Intermediate Hamiltonians for the Gaussian well in two dimensions

In the continuum in two dimensions, H = −∇² + V(r) (ħ = 1, mass ½), with V(r) = −60e^(−r²). Bound the lowest level E with m = 0 and with |m| = 1, by splitting off a solvable Coulomb Hamiltonian H₀ and projecting the rest on N functions. Errors, in brackets, are relative to the binding energy.

Bounds are rounded outwards (lower ones down, upper ones up), and the Sturmians' κ and Z in the safe direction. Errors come from the printed numbers.

Write H = H₀ + W with W > 0. By Cauchy–Schwarz, W ≥ Σ|i⟩(B⁻¹)ᵢⱼ⟨j| for any N functions, where Bᵢⱼ = ⟨i|1/W|j⟩. Bazley takes H₀'s lowest eigenstates, so the levels are bounded below by those of an N×N matrix, but capped at the first level of H₀ that is left out. Ritz's upper bound uses ⟨i|W|j⟩ in place of B⁻¹. Integrals and eigenvalues are enclosed in interval arithmetic, and errors are measured from the middle of a validated node count's interval. The tables give that matrix's lowest eigenvalue, the cap, and the resulting bounds.

For m = 0, −45.5246227 < E < −45.5246226, and the next level is between −21.03 and −21.02. The base potential −28/r leaves W = 28/r − 60e^(−r²). H₀'s levels begin −784, −784/9 and −31.36, and its first two reduced radial functions are √r e^(−28r) and (1 − 56r/3)√r e^(−28r/3). In the first, ⟨1/W⟩ ≈ 0.001448375, whose inverse 690.429 replaces ⟨W⟩ ≈ 1508.11. For N = 2, with normalized functions, B ≈ [[0.001448375, −0.0006274081], [−0.0006274081, 0.02556254]] and B⁻¹ ≈ [[697.848, 17.1280], [17.1280, 39.5401]].
N | matrix's lowest | cap | lower | Ritz | lower, next level
1 | −93.57 | −784/9 | −93.6 (106%) | 725 (1690%) | −87.2 (315%)
2 | −92.66 | −31.36 | −92.7 (104%) | −36.0 (21%) | −41.1 (95%)
3 | −92.43 | −16 | −92.5 (103%) | −42.3 (7.1%) | −36.4 (73%)
4 | −92.31 | −784/81 | −92.4 (103%) | −42.7 (6.2%) | −35.2 (67%)
6 | −92.23 | −784/169 | −92.3 (103%) | −42.9 (5.8%) | −34.7 (65%)

Bound Coulomb states are not complete, but the Sturmians Sₙ, which are √r e^(−κr) times Laguerre polynomials orthonormal in the weight 1/r, are. With a base −Z/r, they make H₀ + κ² diagonal, with entries 2κ(n + 0.5) − Z for n = 0, 1, …. Projecting W on Sₙ/r then proves E ≥ −κ² if that diagonal plus B⁻¹ is positive, and no omitted entry is negative. Any Z ≥ 26 keeps W positive, and Z is taken about as large as the omitted entries allow. The Ritz column uses its own κ, at which −κ² is its result. For N = 1, κ = 9.34 and Z = 28 give the entries −18.66 and 0.02, and B⁻¹ ≈ 24.3083 lifts the first to 5.6. For N = 2, κ = 6.753 and Z = 33.7 give the entries −26.947, −13.441 and 0.065. Then B ≈ [[0.03494808, −0.006921136], [−0.006921136, 0.05223580]], and the sum [[2.43793, 3.89344], [3.89344, 6.21883]] has determinant 0.0022.
N | κ | Z | lower | Sturmian Ritz | time
1 | 9.34 | 28 | −87.3 (92%) | −28.5 (37%) | 70 ms
2 | 6.753 | 33.7 | −45.604 (0.17%) | −43.1 (5.3%) | 0.1 s
3 | 6.7485 | 47 | −45.543 (0.040%) | −45.482 (0.094%) | 0.2 s
4 | 6.747282 | 60 | −45.5259 (0.0028%) | −45.489 (0.078%) | 0.4 s
6 | 6.7471978 | 87 | −45.524679 (0.00012%) | −45.52376 (0.0019%) | 0.6 s
From below, one Sturmian beats the best result with six bound states.

For |m| = 1, −32.1466602 < E < −32.1466601, and the next level is between −11.34 and −11.33. With the base −28/r, H₀'s levels begin −784/9, −31.36 and −16, and its first two reduced radial functions are r^(3/2) e^(−28r/3) and (1 − 56r/15)r^(3/2) e^(−28r/5). In the first, ⟨1/W⟩ ≈ 0.01949197, whose inverse 51.3032 replaces ⟨W⟩ ≈ 117.472. For N = 2, with normalized functions, B ≈ [[0.01949197, −0.02428261], [−0.02428261, 0.1825251]] and B⁻¹ ≈ [[61.4950, 8.18112], [8.18112, 6.56709]].
N | matrix's lowest | cap | lower | Ritz | lower, next level
1 | −35.81 | −31.36 | −35.9 (12%) | 30.4 (195%) | −31.4 (177%)
2 | −33.40 | −16 | −33.4 (3.9%) | −31.63 (1.6%) | −17.1 (51%)
3 | −32.723 | −784/81 | −32.73 (1.8%) | −31.90 (0.77%) | −16.9 (49%)
4 | −32.567 | −784/121 | −32.57 (1.3%) | −31.95 (0.61%) | −16.4 (45%)
6 | −32.478 | −784/225 | −32.48 (1.0%) | −31.98 (0.52%) | −15.8 (39%)

The deeper base −84/r, tuned for N = 6, has the levels −784, −282.24 and −144. In its lowest state, ⟨1/W⟩ ≈ 0.000908243, whose inverse 1101.03 replaces ⟨W⟩ ≈ 1508.38. For N = 2, with normalized functions, B ≈ [[0.000908243, −0.000368879], [−0.000368879, 0.00305826]] and B⁻¹ ≈ [[1157.74, 139.644], [139.644, 343.827]].
N | matrix's lowest | cap | lower | Ritz | lower, next level
1 | 317.0 | −282.24 | −283 (780%) | 725 (2360%) | −283 (2400%)
2 | 8.23 | −144 | −144 (348%) | 29.1 (191%) | −144 (1170%)
3 | −28.82 | −784/9 | −87.2 (171%) | −26.0 (19%) | −87.2 (669%)
4 | −32.15446 | −7056/121 | −58.4 (82%) | −32.133 (0.042%) | −58.4 (415%)
6 | −32.15635 | −31.36 | −32.1564 (0.030%) | −32.1372 (0.029%) | −31.4 (177%)
The cap sets the lower bound on E at N = 1, 2, 3 and 4.

With Sturmians, the entries are 2κ(n + 1.5) − Z. For N = 1, κ = 5.73 and Z = 28.6 give the entries −11.41 and 0.05, and B⁻¹ ≈ 11.4127 lifts the first to 0.0027. For N = 2, κ = 5.683 and Z = 39 give the entries −21.951, −10.585 and 0.781. Then B ≈ [[0.04230725, −0.01151463], [−0.01151463, 0.05356543]], and the sum [[3.15443, 5.39676], [5.39676, 9.24387]] has determinant 0.034.
N | κ | Z | lower | Sturmian Ritz | time
1 | 5.73 | 28.6 | −32.84 (2.2%) | −25.0 (22%) | 90 ms
2 | 5.683 | 39 | −32.30 (0.48%) | −31.85 (0.92%) | 0.2 s
3 | 5.67045 | 51 | −32.1541 (0.023%) | −31.92 (0.71%) | 0.3 s
4 | 5.67006 | 62 | −32.1496 (0.0091%) | −32.135 (0.036%) | 0.5 s
6 | 5.6698075 | 85 | −32.146718 (0.00018%) | −32.1445 (0.0067%) | 0.8 s
From below, three Sturmians beat the best result with six bound states.